Weighted Anderson clusters for a spin-½ Heisenberg strip with four sites, one triangle and one pendant spin per cell

Each cell n ∈ ℤ has spins aₙ, bₙ, cₙ and dₙ of length ½ (ħ = 1), and

H = Σₙ [aₙ·bₙ + bₙ·cₙ + aₙ·cₙ + bₙ·dₙ + cₙ·aₙ₊₁].

Bound the ground-state energy per cell, e, by sharing each coupling among its copies in a finite cluster, equally and then optimally.

Gaps come from the printed, rounded bounds.

If the translates of K add up to H, then e is at least K's lowest level. All bounds are verified and rounded outwards. On the consecutive sites a₁, b₁, c₁, d₁, a₂ (written a₁…a₂), equal shares give

K = a₁·b₁ + b₁·c₁ + a₁·c₁ + b₁·d₁ + c₁·a₂.

The sectors of K begin at −(3 + 2√5)/4 ≈ −1.86803 for total spin ½ (5 multiplets), −0.901 for 3/2 (4) and 1.25 for 5/2 (1). So e ≥ −1.869.

On a₁…c₂, equal shares give

K = (1/2) (a₁·b₁ + a₂·b₂ + b₁·c₁ + b₂·c₂ + a₁·c₁ + a₂·c₂) + b₁·d₁ + c₁·a₂.

The sectors of K begin at −1.985 for total spin ½ (14 multiplets), −1.563 for 3/2 (14), −0.378 for 5/2 (6) and 1.25 for 7/2 (1). The lowest is a root of 32λ³ + 96λ² + 66λ + 3. So e ≥ −1.985.

The lowest multiplet has ⟨a₁·b₁⟩ = −0.18 and ⟨a₂·b₂⟩ = 0.00; ⟨b₁·c₁⟩ = −0.05 and ⟨b₂·c₂⟩ = −0.75; ⟨a₁·c₁⟩ = −0.18 and ⟨a₂·c₂⟩ = 0.00. To first order, moving part of a positive coupling to a copy with a higher mean raises the level. Optimizing and rounding gives

K = 0.5 a₁·b₁ + 0.5 a₂·b₂ + 0.75 b₁·c₁ + 0.25 b₂·c₂ + 0.5 a₁·c₁ + 0.5 a₂·c₂ + b₁·d₁ + c₁·a₂.

The sectors of K begin at −(7 + √57)/8 ≈ −1.819 for total spin ½, −1.667 for 3/2, −0.535 for 5/2 and 1.25 for 7/2. So e ≥ −1.819. This cluster's −1.815 in the table below uses the shares before rounding.

Matrix-product states of bond dimension χ give e ≤ −1.378 (χ = 2), −1.717 (χ = 4), −1.7601 (χ = 8) and −1.7607 (χ = 16 to 48). For 13 of the 33 clusters tried, picked by their results, the table has the lower bound with equal shares, that level's total spin, and the bound with optimized shares. A gap is the distance to −1.7607 as a fraction of |e| ≈ 1.7607.

cluster | spins | states | equal shares | total spin | gap | optimized | gap | time
a₁…a₂ | 5 | 32 | −1.869 | ½ | 6.2% | −1.869 | 6.2% | 0.01 s
c₁…d₂ | 6 | 64 | −1.869 | degenerate | 6.2% | −1.869 | 6.2% | 0.01 s
a₁…c₂ | 7 | 128 | −1.985 | ½ | 13% | −1.815 | 3.1% | 0.04 s
a₁…d₂ | 8 | 256 | −1.845 | 0 | 4.8% | −1.815 | 3.1% | 0.04 s
a₁…a₃ | 9 | 512 | −1.821 | ½ | 3.4% | −1.784 | 1.3% | 0.07 s
b₁…b₃ | 9 | 512 | −2.097 | ½ | 19% | −1.841 | 4.6% | 0.08 s
c₁…c₃ | 9 | 512 | −1.978 | ½ | 12% | −1.787 | 1.5% | 0.06 s
d₁…d₃ | 9 | 512 | −1.845 | ½ | 4.8% | −1.815 | 3.1% | 0.06 s
c₁…d₃ | 10 | 1024 | −1.821 | degenerate | 3.4% | −1.784 | 1.3% | 0.1 s
a₁…c₃ | 11 | 2048 | −1.906 | ½ | 8.3% | −1.776 | 0.87% | 0.2 s
a₁…d₃ | 12 | 4096 | −1.802 | 0 | 2.3% | −1.775 | 0.81% | 0.4 s
a₁…a₄ | 13 | 8192 | −1.802 | ½ | 2.3% | −1.7679 | 0.41% | 0.6 s
c₁…d₄ | 14 | 16384 | −1.802 | degenerate | 2.3% | −1.7679 | 0.41% | 1 s

So −1.7679 ≤ e ≤ −1.7607. The lower bound comes from the row a₁…a₄, by a separate certificate that is not printed. Optimized, a₁…a₃ already beats the −1.802 of 13 spins with equal shares. The cluster b₁…b₃, which cuts a₁·b₁, a₁·c₁ on the left and b₃·c₃, a₃·c₃, b₃·d₃ on the right, leaves an optimized gap of 0.0803, which is 3.4 times the 0.0233 of a₁…a₃, which cuts c₀·a₁ on the left and a₃·b₃, a₃·c₃ on the right.

On a₁…a₄, the rounded shares below, listed from left to right, prove e ≥ −1.7680. This cluster's −1.7679 in the table above uses the shares before rounding. At the optimum, some state of the lowest level gives all copies of a term one mean. The means are uncertified.

term | copies' means at equal shares | new shares | common mean at the optimum | trial state
aₙ·bₙ | −0.22, −0.16, −0.17 | 0.18, 0.5, 0.32 | −0.140 | −0.150
bₙ·cₙ | −0.04, −0.13, −0.14 | 0.29, 0.51, 0.2 | −0.136 | −0.150
aₙ·cₙ | −0.36, −0.21, −0.17 | 0.23, 0.51, 0.26 | −0.225 | −0.181
bₙ·dₙ | −0.66, −0.67, −0.68 | 0.24, 0.51, 0.25 | −0.683 | −0.678
cₙ·aₙ₊₁ | −0.53, −0.59, −0.68 | 0.47, 0.49, 0.04 | −0.584 | −0.602

Periodic rings have the uncertified energies per cell −1.8141 for 2 cells (below [−1.7679, −1.7607]), −1.7730 for 3 (below) and −1.7642 for 4 (inside).

With coupling J on cₙ·aₙ₊₁, the cluster a₁…c₂ has these rounded best shares. The upper bounds use χ ≤ 16.

J | equal-share bound | shares of aₙ·bₙ | bₙ·cₙ | aₙ·cₙ | e ≥ | e ≤
0.25 | −1.538 | 0.72, 0.28 | 0.74, 0.26 | 0.72, 0.28 | −1.520 | −1.508
0.5 | −1.655 | 0.7, 0.3 | 0.75, 0.25 | 0.7, 0.3 | −1.588 | −1.538
1.5 | −2.344 | 0.5, 0.5 | 0.85, 0.15 | 0.5, 0.5 | −2.124 | −2.079
2 | −2.711 | 0.4, 0.6 | 0.9, 0.1 | 0.4, 0.6 | −2.469 | −2.418